Size consistency of a 2-RDM bound: two C–N σ bonds of diaminocarbene with its N1–C and C–N3 bonds stretched to 2.60 Å, far from one C–S σ bond of the molecule CH₅NOS (SMILES CSON) with its C–S bond stretched to 3.25 Å

A. Diaminocarbene (CH₄N₂, SMILES N[C]N, with its heavy atoms numbered from the left), with its N1–C and C–N3 bonds stretched from 1.33 to 2.60 Å. We keep 4 electrons in 4 localized RHF/cc-pVDZ orbitals, and freeze the other 20. Filled in the mean field: 1 = σ(N1–C), 2 = σ(C–N3). Empty: 3 = σ*(N1–C), 4 = σ*(C–N3).

B. The molecule CH₅NOS (SMILES CSON), with its C–S bond stretched from 1.82 to 3.25 Å. We keep 2 electrons in 2 localized RHF/6-31G* orbitals, and freeze the other 40. Filled in the mean field: 5 = σ(C–S). Empty: 6 = σ*(C–S).

H = Σ h_pq E_pq + ½ Σ (pq|rs)(E_pq E_rs − δ_qr E_ps), where E_pq = a_p†a_q + b_p†b_q, and a and b annihilate up and down electrons. Our bounds are for this finite model, defined by these rounded integrals, with h_pq = h_qp, (pq|rs) = (qp|rs) = (rs|pq) and all others zero. All energies are in millihartree.
h11 = −1260, h22 = −1260, h33 = −1198, h44 = −1198, h55 = −678, h66 = −539, h12 = −6, h13 = 92, h14 = −3, h23 = 3, h24 = −92, h34 = 7, h56 = 16
(11|11) = 431, (11|22) = 222, (11|33) = 432, (11|44) = 266, (22|22) = 431, (22|33) = 266, (22|44) = 432, (33|33) = 481, (33|44) = 332, (44|44) = 481, (55|55) = 354, (55|66) = 346, (66|66) = 403
(12|12) = 5, (13|13) = 181, (14|14) = 8, (23|23) = 8, (24|24) = 181, (34|34) = 14, (56|56) = 140
(11|12) = 2, (11|13) = 56, (11|14) = −4, (11|23) = −7, (11|24) = 77, (22|12) = 2, (22|13) = −77, (22|14) = 7, (22|23) = 4, (22|24) = −56, (33|12) = 4, (33|13) = −7, (33|14) = −3, (33|23) = −6, (33|24) = 109, (33|34) = 5, (44|12) = 4, (44|13) = −109, (44|14) = 6, (44|23) = 3, (44|24) = 7, (44|34) = 5, (55|56) = −16, (66|56) = 64
(12|13) = −8, (12|14) = 5, (12|23) = −5, (12|24) = 8, (12|34) = −7, (13|14) = −6, (13|23) = −1, (13|24) = −51, (13|34) = −7, (14|23) = −7, (14|24) = −1, (14|34) = −9, (23|24) = −6, (23|34) = 9, (24|34) = 7

A and B are so far apart that they don't interact, but we treat them as one system, with one electron removed, so N = 5. Does the error of a lower bound add over the two, and how cheaply can we bound the energy E of the lowest doublet to within 0.7, using no density matrix that covers a whole molecule? The variational 2-RDM (two-electron reduced density matrix) lower bound, or bootstrap, is a semidefinite program. Its unknowns are the one- and two-body moments (expectation values), and it minimizes ⟨H⟩ under conditions that the true state meets. The moments that it finds, the minimizer, need not be those of any state. They can be taken real, and averaged over spin rotations, the changes of orbitals' signs that leave H unchanged and a common phase of A's orbitals. For an open shell, averaging over rotations makes the program smaller but the bound weaker. We start with the sum rules ⟨N⟩ = 5, ⟨E_pq N⟩ = 5⟨E_pq⟩ and ⟨S²⟩ = ¾, and with ⟨O†O⟩ ≥ 0 for every O that removes two electrons (the P condition), adds two (Q) or moves one (G). At each step we try further conditions, going on to larger ones, up to a limit, if none gains much. We shortlist them by their results, and from that list keep the cheapest that meets the target, or else the cheapest that gains at least two thirds as much as the best.

For orbital 1, say, α1 = a1†a1, β1 = b1†b1, α1′ = 1 − α1, n1 = E11, m1 = 2 − n1, q1 = n1 − 1, and s1 and d1 project on single and double occupation. A configuration lists the number of electrons in each orbital. The upper bound comes from a trial state, here the lowest doublet eigenvector, at −4142.30. Its main configurations, with their weights rounded down, are 220010 68.0%, 022010 12.6%, 200210 12.6%, 111110 2.2%, 002210 2.1%, 220001 0.87%. Numbers are computed in floating point unless they are called proved. Proved bounds are rounded outwards. Unproved energies and gains can be off by 1 in their last digit, as we round them so that they add up. Working uses the printed numbers, an expectation value given without working uses the unrounded moments, and a 0 may be a small number rounded.

The best way to share the electrons is A with 4 electrons and spin 0, at −3462.48, and B with 1 electron and spin ½, at −679.82. On each alone, P, Q and G leave gaps of 4.89 and 0.00, which add up to 4.89. H has no terms that link A and B, so equally good minimizers can differ in the moments that do, and a difference or violation there may cost no energy.

Step 1. P, Q and G give −4211.44, which leaves a gap of 69.14. We show a few of the moments, rounded, in units of 10⁻³. We mostly pick ones that differ a lot from the trial state's, or that a test below depends on.
moment | meaning | trial state | minimizer
q5 | excess electrons in σ(C–S) of B | −13 | 259
s5 | σ(C–S) of B singly occupied | 987 | 697
m1n4 | holes in σ(N1–C) of A times electrons in σ*(C–N3) of A | 113 | 317
m2n3 | holes in σ(C–N3) of A times electrons in σ*(N1–C) of A | 113 | 317
q5n6 | excess electrons in σ(C–S) of B times electrons in σ*(C–S) of B | −13 | −206
E31 | an electron from σ(N1–C) of A to σ*(N1–C) of A | −42 | 14
E65² | a pair from σ(C–S) of B to σ*(C–S) of B | 0 | −267
Against the trial state, the minimizer changes the terms of H that move no electrons by −26.1. Among the others, it saves most on moving a pair from σ(C–S) of B to σ*(C–S) of B (−37.4), then an electron from σ(N1–C) of A to σ*(N1–C) of A (−20.6), then an electron from σ(C–N3) of A to σ*(C–N3) of A (−20.6).

From the trial state to the minimizer, A's mean number of electrons goes 4.0000 → 3.5302, its variance 0.0000 → 0.0068 and its squared spin 0.0000 → 0.7797. A's energy changes by +132.42, and B's by −201.56.

At each step we separately build a bound on each molecule's own energy, and may reserve a numbered test for one of them, even if other kinds of test promise more. To find the other numbered tests, we scan thousands of simple inequalities at the minimizer, and pick a few that it breaks, favouring short ones with a large estimated gain.

Erdahl's T1 condition is ⟨O†O + OO†⟩ ≥ 0 for any sum O of products of three annihilators. The three-body terms cancel.
(1) This tests a diagonal element of T1 on molecule B, with u = a5b5a6, writing (u,v) for ⟨u†v + vu†⟩.
(u,u) = ⟨α5β5α6 + α5′β5′α6′⟩ = ⟨1 − α5 − β5 − α6 + α5β5 + α5α6 + β5α6⟩ = 1000 − 630 − 630 − 105 + 281 + 0 + 2 = −82, which is impossible. The trial state gives 6.4.

(2) X = q5 + n6, the electrons in molecule B less 1, takes integer values, so X² ≥ X.
⟨X⟩ = ⟨q5 + n6⟩ = 259 + 210 = 469
⟨X²⟩ = ⟨1 + n6 − s5 + 2 d6 + 2 q5n6⟩ = 1000 + 210 − 697 + 2(63) + 2(−206) = 227
⟨½X(X − 1)⟩ = ½(227) − ½(469) = −121, which is impossible. The trial state gives 0.

(3) Let F be the part of H on molecule A.
Diagonalizing it for each number of electrons and spin that can occur there, and rounding down to eighths, shows that F is at least: (0, 0) 0, (1, ½) −1335.375, (2, 0) −2310.125, (2, 1) −2317.375, (3, ½) −3063.875, (3, 3/2) −3040.75, (4, 0) −3462.5, (4, 1) −3419.625, (4, 2) −3363, (5, ½) −3384.875, (5, 3/2) −3285, (6, 0) −3004, (6, 1) −3040.375, (7, ½) −2267, (8, 0) −1002.
With X = n1 + n2 + n3 + n4 − 4, it follows that F ≥ L = −3462.875 − 399 X. This is a subsystem constraint.
As plain numbers, the minimizer has ⟨F⟩ = −3330.07 and ⟨X⟩ = −0.4698, so ⟨F − L⟩ = −3330.07 + 3462.875 + 399(−0.4698) ≈ −54.65, which is impossible. The trial state gives 0.39.

T2 is like T1, but for products of a creator followed by two annihilators. T2′ extends T2 by letting each of its two squares add its own single annihilators, on any of the same orbitals, to O. Braces limit O to some orbitals. Three sets in braces give the orbitals for each of O's three factors. Doublet or quartet limits O to that spin. A triangle inequality says that the probabilities of an occupation pattern on three spin orbitals and of its opposite have a nonnegative sum. The Brillouin conditions are ⟨[H, E_pq]⟩ = 0, which holds in any eigenstate.
A condition's cost is its number of Lagrange multipliers: one for an equation or inequality, and r(r + 1)/2 for each spin block with r rows, which makes 2034 for P, Q and G. Its least eigenvalue is that of its matrix at the current minimizer, in the moments' units, with a row for each distinct product of operators. Its gain is the rise in the bound when we add it and solve again.
We usually include T1 or T2 on one whole molecule, drawn at random. To search for good orbitals for another condition, we estimate the gains of many choices, solve with up to three of the most promising, and list the best. Other candidates may just take the orbitals of a numbered test. In all we solve with 21 conditions, and list 12. From a long list like this one we also drop some at random, but never the best of all.
condition | cost | least eigenvalue | gain
(2) alone | 1 | – | 49.36
(1) alone | 1 | – | 20.11
(3) alone | 1 | – | 54.41
T1 on {5,6} | 3 | −81 | 21.98
(2) for every choice of orbitals | 15 | – | 49.36
Brillouin conditions | 15 | – | 0.00
T2 on {2,3} | 39 | −52 | 0.19
T2 on {5,6} | 39 | 40 | 0.00
T2′ on {5,6} | 81 | −1.3 | 0.50
T1 on {1,3,5,6} | 220 | −81 | 23.73
doublet T2 on {2,3,4}†{1,3}{1,3,4} | 300 | −78 | 0.89
all triangle inequalities | 440 | −81 | 20.91
Nothing comes from the Brillouin conditions, since P, Q and G are the same in any orbitals, so that no rotation of the minimizer can lower its energy. We keep (3) alone, and the gap falls to 14.73.

Step 2.
moment | meaning | trial state | minimizer
m1 | holes in σ(N1–C) of A | 329 | 773
m2 | holes in σ(C–N3) of A | 329 | 773
q5 | excess electrons in σ(C–S) of B | −13 | 227
q5n6 | excess electrons in σ(C–S) of B times electrons in σ*(C–S) of B | −13 | −194
E65² | a pair from σ(C–S) of B to σ*(C–S) of B | 0 | −239

A's mean number of electrons goes 4.0000 → 3.5749, its variance 0.0000 → 0.0096 and its squared spin 0.0000 → 0.7872. A's energy changes by +169.21, and B's by −183.94.

(4) An orbital that is empty or doubly occupied acts as a spin ½ (Anderson's pseudospin), which adding a pair flips. W = ¼[(n5 − 1)(n6 − 1) + (E56² + E65²)] is a product of the pseudospins of molecule B. It is ¼ or −¾ if neither is singly occupied, and otherwise 0. So W ≥ −¾(1 − s5).
⟨¾(1 − s5) + W⟩ = ⟨¾ − ¼ q5 − ¾ s5 + ¼ q5n6 + ½ E65²⟩ = 750 − ¼(227) − ¾(736) + ¼(−194) + ½(−239) = −26.75, which is impossible. The trial state gives 9.6. Mixing in 26.75/36.35 ≈ 74% of the trial state would repair it, so alone it can close at most that much of the gap.

(5) X = 2 q5 + n6 takes integer values, so X² ≥ X.
⟨X⟩ = ⟨2 q5 + n6⟩ = 2(227) + 198 = 652
⟨X²⟩ = ⟨4 + n6 − 4 s5 + 2 d6 + 4 q5n6⟩ = 4000 + 198 − 4(736) + 2(58) + 4(−194) = 594
⟨½X(X − 1)⟩ = ½(594) − ½(652) = −29, which is impossible. The trial state gives 12.7. So alone it can close at most 29/41.7 ≈ 70% of the gap.

We solve with 14 conditions, and list 8.
condition | cost | least eigenvalue | gain
(4) alone | 1 | – | 0.79
(5) alone | 1 | – | 0.18
T1 on {5,6} | 3 | −79 | 14.34
Brillouin conditions | 15 | – | 0.00
(4) for every choice of orbitals | 30 | – | 0.79
T2 on {1,2} | 39 | 172 | 0.00
T2′ on {5,6} | 81 | −1.6 | 0.49
T1 on {2,4,5,6} | 220 | −79 | 14.34
We keep T1 on {5,6}, and the gap falls to 0.39.

We can ask that a few orbitals have a positive reduced density matrix, with only the electron numbers and spins that the other orbitals can complete. Its higher moments are new unknowns, shared with any other condition on those orbitals.
In place of our additions, the density matrices of {1,2,3,4} and {5,6} would treat each molecule exactly, cost 861 and leave 0.00. Since H conserves A's number of electrons, we could also fix it with further sum rules, and take the least of the bounds for all possible numbers. For those nearest the trial state's, P, Q and G alone then give −4129.25 for 3, −4147.47 for 4 and −3394.37 for 5.

Our two additions cost 4, and meet the target. Leaving out each addition in turn would lose 46.77 and 14.34. For comparison, P, Q and G would leave 41.86 with all of T1 at a cost of 2695, or 61.59 with all of T2′ at a cost of 30201.

For the member of the multiplet with Sz = S, which S₊ annihilates, instead of the average over rotations, P, Q and G alone would cost 5772 and leave an energy gap of 59.63.

For the conditions that we kept, the Lagrange multipliers write H as a constant plus terms with nonnegative expectation values (a sum-of-squares certificate, too long to print). Rounding them and the trial state, checking in exact arithmetic and rounding the result outwards proves −4142.70 ≤ E ≤ −4142.30.
Evaluating the certificate in the trial state shows where the remaining gap is, rounded so as to add up: 0.39 in (3). The other conditions have under 0.01 each.